Saturation field of competing exchange on a modulated square lattice, J = (1, 0.5, −1)

Spins 1/2 sit on an infinite square lattice with a periodic pattern of couplings. Its 2D cell has three sites (A1, A2, B), and A2(0,1) is A2 shifted by (0,1) cells. Each cell's six bonds form three symmetry classes:
class 1, J₁ = 1: A1–B, A2–B (making three-site paths)
class 2, J₂ = 0.5: A1–A2(0,1), A1–A2(−1,1) (making chains)
class 3, J₃ = −1: A1–B(−1,0), A2–B(−1,0) (making three-site paths)
H = Σ J Sᵢ·Sⱼ − h Σ Sᶻᵢ counts each bond once, with ħ = 1. Bound h*, the least h at which the fully polarized state is a ground state.

Bounds are rounded outwards (lower ones down, upper ones up). Gaps come from the printed bounds.

Let p₁, p₂, p₃ average the singlet projector Π = 1/4 − S·S by class, and n average ν = 1/2 − Sᶻ. A cell's energy exceeds the polarized state's by −2p₁ − p₂ + 2p₃ + 3hn. Since 0 ≤ Πᵢⱼ ≤ νᵢ + νⱼ, and the antiferromagnetic couplings sum to 2 at A1 and 2 at B, h* ≤ 2.

Give a magnon, or one flipped spin, the amplitudes u = −5, −5, 6 on A1, A2, B, changing sign with each step along the first axis. A bond's Π is then (Δu)²/2, and by class Σ(Δu)² is 2 × 11² = 242, 100 and 2 × 1² = 2. So h* ≥ (242 + 0.5 × 100 − 2)/(2 × 86) = 145/86 > 1.686.

This optimized state lies below the polarized one for h under its entry, by interval arithmetic.
state | h* ≥
one magnon, with Bloch phases (155°, −103°) per cell | 1.717
A search for compact bound states of two, three or four magnons found none that beats one magnon.

Spread the coefficients of −2p₁ − p₂ + 2p₃ + 3hn over a cluster to make an operator W, perhaps with added terms whose weights cancel over equivalent places. If W ≥ 0, then summing its symmetry copies shows that no state lies below the polarized one, so h* ≤ h. Here is one of 12 clusters tried with tuned weights, the best trade-off of bound and simplicity in its size range:
I, a class-1 bond with four of its six neighbours: A1, B, A1(1,0), A2(0,1), A2, A2(1,0)
The table has the best h at which a search by Newton's method certified each, to 0.001, with the number of free weights in brackets.
cluster | sites | equal weights | tuned weights | added pair terms | added three-site terms | gap relative to 1.717 | seconds
I | 6 | 2.520 | 1.718 (7) | 1.718 (19) | 1.718 (37) | 0.058% | 0.3

At h = 1.72, number the sites of I from 1 to 6 and share out these weights evenly:
Π, class 1, total −2: −2 over 1–2; 0 over 2–5
Π, class 2, total −1: −0.5 over 1–4; −0.5 over 3–4
Π, class 3, total 2: 2 over 2–3; 0 over 2–6
ν, A sites, total 3.44: 2.415 over 1; 0.415 over 3; 0.608 over 4; 0.001 over 5; 0.001 over 6
ν, B sites, total 1.72: 1.72 over 2
With 1 to 6 flipped spins, W's lowest levels are 0.00064, 0.0016, 0.0026, 0.20, 1.0, 5.2. Interval Cholesky factorization proves W ≥ 0.00064 outside the polarized state, where it vanishes, so h* ≤ 1.72. The table's 1.718 comes from a separate certificate at that h, with the weights tuned to seven decimals.

The best upper bound is the table's entry for I with tuned weights, whose certificate isn't printed. So 1.717 ≤ h* ≤ 1.718. The two sides are only 0.001 apart.